Error bounds on the B–Cl midpoint density in BCl₂

BCl₂ lies in the yz plane, with z pointing from B along the bisector of its two equal bonds. It has B–Cl = 1.74 Å and ∠ClBCl = 125°. Ĥ is the Coulomb Hamiltonian of 17 electrons (22 more are frozen) in 11 orbitals: 6a₁² 5b₂² 7a₁² 6b₂² 8a₁² 2b₁² 2a₂² 7b₂² 9a₁¹ of Hartree–Fock (ROHF) in cc-pVDZ, and the lowest 2 of the 3 virtual combinations closest to the STO-3G space. Its rounded integrals define a finite-basis problem, not the continuum one. Energies are in mEh, with totals counted from E(ROHF) = −943.713 Eh. The spin-averaged Fock levels are 6a₁ −1155 (84% on Cl), 5b₂ −1118 (88% on Cl), 7a₁ −677 (74% on Cl), 6b₂ −587 (78% on Cl), 8a₁ −529 (92% on Cl), 2b₁ −528 (86% on Cl), 2a₂ −481 (100% on Cl), 7b₂ −472 (100% on Cl), 9a₁ −141 (89% on B), 3b₁ 171 (86% on B) and 10a₁ 387 (62% on B). Percentages are uncertified weights of orbitals on sets of like atoms and, below, of vectors in excitations i → a of the ROHF determinant (only the largest are listed).

ψ is the lowest of 1391 ²A₁ states (in C₂v), and A is the B–Cl midpoint density, the density of all electrons halfway between those nuclei, averaged over the 2 such bonds (in a₀⁻³). Operators are projected on these states. Enclose ⟨A⟩ in ψ from the means E, a and standard deviations σ, Δ of Ĥ, A in trial states φ: configuration interaction truncated by excitation rank. A sharp floor under the second level may be used. Bounds are rounded outwards. Widths are taken from the printed bounds; other table entries, intermediate steps and diagnostics use unrounded values.

As an exception, ratios quoted in the text come from the printed numbers. Bounds on sin θ are rounded up, and the worst-case cos θ down.

The one-electron matrix of A has the rounded eigenvalues 0 (×9), 0.0489, 0.0542, and the frozen electrons add 0.0002. Filling the unrounded ones from either end with 9 up spins and 8 down spins gives A₋ = 0 ≤ A ≤ A₊ = 0.207. Shell by shell, ROHF gives 0.00023 (frozen electrons) + 2×0.02137 (6a₁) + 2×0.01824 (5b₂) + 2×0.02465 (7a₁) + 2×0.03343 (6b₂) + 2×0.00033 (8a₁) + 2×0.00258 (7b₂) + 0.00251 (9a₁) ≈ 0.2039. The determinant's Δ² = 0.00786² (7a₁ → 9a₁) + 0.00732² (6a₁ → 9a₁) + … ≈ 0.0109², and its σ² = 180² is 15% 7a₁ 2b₁ → 3b₁ 10a₁, 15% 7a₁² → 10a₁² and 5.9% 6b₂ 2a₂ → 3b₁ 10a₁. The second ²A₁ level (75% 8a₁ → 9a₁), rounded down, is β = 304. A verified Cholesky factorization of Ĥ − β plus a rank-one term proves that only ψ lies below it (this step needs the whole matrix, and is not timed below).

Write ψ = φ cos θ + χ sin θ, with χ ⊥ φ. Any admixture of levels above β adds to the spread of φ's energy, so (Temple, Eckart) tan θ ≤ σ/(β − E), which for CIS is 179.1/(304 + 0.8): at worst, sin θ = 0.507 and cos θ = 0.8619. If B ⪰ 0 has mean b in φ, Cauchy–Schwarz gives ⟨B⟩ ≥ ⟨ψ|B|φ⟩²/b ≥ (b cos θ − Δ sin θ)²/b for a positive bracket (Weinhold). Here a = 0.2039 and Δ = 0.01087. For B = A the bracket is 0.2039×0.8619 − 0.01087×0.507 = 0.1702, so ⟨A⟩ ≥ 0.1702²/0.2039 ≈ 0.142. For B = 0.207 − A the bracket is 0.0031×0.8619 − 0.01087×0.507 = −0.0028, which adds nothing to A₊.

The same steps for each trial state, with the milliseconds taken to find it, give:
φ | dimension | ms | E | σ | a | Δ | sin θ ≤ | lower | upper
ROHF | 1 | <0.1 | 0.0 | 180 | 0.2039 | 0.0109 | 0.509 | 0.141 | A₊
CIS | 13 | 0.2 | −0.8 | 179 | 0.2039 | 0.0109 | 0.507 | 0.142 | A₊
CISD | 123 | 0.7 | −22.8 | 48.1 | 0.2031 | 0.0131 | 0.146 | 0.195 | A₊
CISDT | 534 | 16 | −23.7 | 15.2 | 0.2030 | 0.0132 | 0.0465 | 0.2013 | 0.2042
CISDTQ | 1133 | 140 | −23.8 | 3.11 | 0.20304 | 0.0132 | 0.00948 | 0.20276 | 0.20329

The ROHF value, 0.203922, is first excluded by CISDTQ, and that proves that correlation in this space lowers ⟨A⟩ by 0.00063 to 0.00117 a₀⁻³. The width at CISDTQ is 60% of 0.000884, the distance from ROHF's 0.203922 to the uncertified true 0.203038.

Diagonalization (uncertified) gives E₀ = −23.82 and ⟨A⟩ = 0.203038, and locates the slack. For some of the trial states, the table compares the bound on sin θ that an exact E₀ would allow with the true value, and then shows what the error χ is made of and how much it changes ⟨A⟩:
φ | E − E₀ | Eckart's √((E − E₀)/(β − E₀)) | true sin θ | χ | unsigned cosine of χ and (A − a)φ | linear term, sin 2θ ⟨χ, Aφ⟩ | ⟨A⟩ − a
CIS | 23 | 0.27 | 0.14 | 88% doubles | 0.050 | −0.00015 | −0.00089
CISD | 0.98 | 0.055 | 0.023 | 82% triples | 0.040 | −2.4×10⁻⁵ | −4.9×10⁻⁵
CISDT | 0.087 | 0.017 | 0.0059 | 94% quadruples | 0.038 | −5.9×10⁻⁶ | −8.7×10⁻⁶
CISDTQ | 0.0025 | 0.0028 | 0.00082 | 97% 5-fold excitations | 0.0055 | −1.2×10⁻⁷ | −1.7×10⁻⁷

At CISD, the bound on sin θ is 6.3 times the truth: it allows for an error only 328 above E₀, while the root-mean-square excitation is 2120. For CISD, (A − a)φ is 71% singles and χ mainly triples, and taking the two as parallel overstates the linear term 25-fold.

With CISDTQ's sin θ ≤ 0.00948, other observables are bounded too:
observable | range | ROHF | a | Δ | lower | upper
occupation of 3b₁, the number of electrons in that orbital | [0, 2] | 0 | 0.0209 | 0.174 | 0.0176 | 0.0244
dipole moment μ_z, Σqz over all charges q, about the centre of nuclear charge (in D) | [−9.3, 24.5] | −0.18 | 0.08 | 3.00 | 0.02 | 0.15

Varying ∠ClBCl, with new orbitals, CISDTQ gives:
∠ClBCl | β − E | σ | sin θ ≤ | range | a | Δ | lower | upper
120° | 323 | 3.02 | 0.00936 | [0, 0.208] | 0.20356 | 0.0135 | 0.20329 | 0.20382
125° | 328 | 3.11 | 0.00948 | [0, 0.207] | 0.20304 | 0.0132 | 0.20276 | 0.20329
140° | 300 | 3.37 | 0.0113 | [0, 0.206] | 0.20136 | 0.0135 | 0.20103 | 0.20167
160° | 189 | 3.76 | 0.0199 | [0, 0.205] | 0.1988 | 0.0154 | 0.1981 | 0.1994